Building the Kantorovich potential of seven electrons on 8 sites of a kagome lattice

A finite lattice model has seven electrons, at most two per site. Along two unit vectors at 60°, the sites are A (3,0), B (3,1), C (1,2), D (2,2), E (3,2), F (1,3), G (0,4), H (1,4):

    A
     B
  C D E
   F
  G H

The Coulomb pair energy 60/r is rounded to w = 60, 35, 30, 23, 20, 17, 17 at squared distances r² = 1, 3, 4, 7, 9, 12, 13. A pair on one site has w = 180. The mean occupations are ρ = A 1.7, B 0.8, C 1.5, D 0.9, E 0.5, F 0.8, G 0.4, H 0.4. A plan is a mixture of configurations (lists of occupied sites) with these means, and V is the least mean repulsion of any plan. No quantum state with these occupations has less.

The pair energies are
    A   B   C   D   E   F   G   H
A 180  60  30  35  30  23  17  17
B     180  35  60  60  30  20  23
C         180  60  30  60  35  30
D             180  60  60  30  35
E                 180  35  23  30
F                     180  60  60
G                         180  60
H                             180

Given any potential u on the sites, call a configuration's repulsion minus its sum of u its net energy. If c is the lowest of the 1016 net energies, averaging gives V ≥ c + Σ u_i ρ_i. Start from the Hartree potential Σ_j w_ij ρ_j, rounded: u = A 478, B 424, C 492, D 464, E 337, F 417, G 280, H 283. The lowest are AABCDFG, AABCDFH, with c = 960 − 478 − 478 − 424 − 492 − 464 − 417 − 280 = −2073, so V ≥ −2073 + 3034.7 = 961.7.

If every lowest configuration has at most k electrons in a set S, but ρ(S) > k, raising u on S by δ gains δ(ρ(S) − k), until a fuller configuration ties. Each step scans many sets for an S with a large gain. It lists the configurations that are lowest, then one that ties with them soonest and its present net energy.
1. S = CEGH has ρ = 2.8 but gets 2 from AABCDFG, AABCDFH. AACCDEF has 3 there, at 1111 − 478 − 478 − 492 − 492 − 464 − 337 − 417 = −2047, so δ = 26. Now u = (478, 424, 518, 464, 363, 417, 306, 309), c = −2125, V ≥ 982.5.
2. S = BCEFGH has ρ = 4.4 but gets 4 from AABCDFG, AABCDFH, AACCDEF. ABCCDEF has 5 there, at 1063 − 478 − 424 − 518 − 518 − 464 − 363 − 417 = −2119, so δ = 6. Now u = (478, 430, 524, 464, 369, 423, 312, 315), c = −2149, V ≥ 984.9.
3. S = CGH has ρ = 2.3 but gets 2 from AABCDFG, AABCDFH, AACCDEF, ABCCDEF. ABCCDEG has 3 there, at 955 − 478 − 430 − 524 − 524 − 464 − 369 − 312 = −2146, so δ = 3. Now u = (478, 430, 527, 464, 369, 423, 315, 318), c = −2155, V ≥ 985.8.
4. S = CFGH has ρ = 3.1 but gets 3 from AABCDFG, AABCDFH, AACCDEF, ABCCDEF, ABCCDEG. ABCCDFH has 4 there, at 1013 − 478 − 430 − 527 − 527 − 464 − 423 − 318 = −2154, so δ = 1. Now u = (478, 430, 528, 464, 369, 424, 316, 319), c = −2158, V ≥ 985.9.

The lowest configurations can now be mixed into ρ, and such a plan attains the bound:
probability | configuration | repulsion | sum of u
0.3 | AABCDFH | 963 | 3121
0.2 | AABCDFG | 960 | 3118
0.2 | AACCDEF | 1111 | 3269
0.2 | ABCCDEG | 955 | 3113
0.1 | ABCCEFH | 918 | 3076
Hence V = 0.3·963 + 0.2·960 + 0.2·1111 + 0.2·955 + 0.1·918 = 985.9, which is 530.51 below the mean field, ½Σ_ij w_ij ρ_i ρ_j = 1516.41. Relative to that 530.51, the gap was 4.6% initially, 0.64% after step 1, 0.19% after step 2 and 0.019% after step 3.

A state with this density exceeds V by its mean net energy above c. The next configurations are ABCCDEH (2 above), ABCDEFG (2 above), AACCDEH (3 above), ABCCEFG (3 above), AABCCDF (4 above) and AABCCEF (4 above), which ties with two others. So any state with this density, quantum or classical, whose repulsion is at most 986.1 has at least 90% of its probability on the seven lowest ones.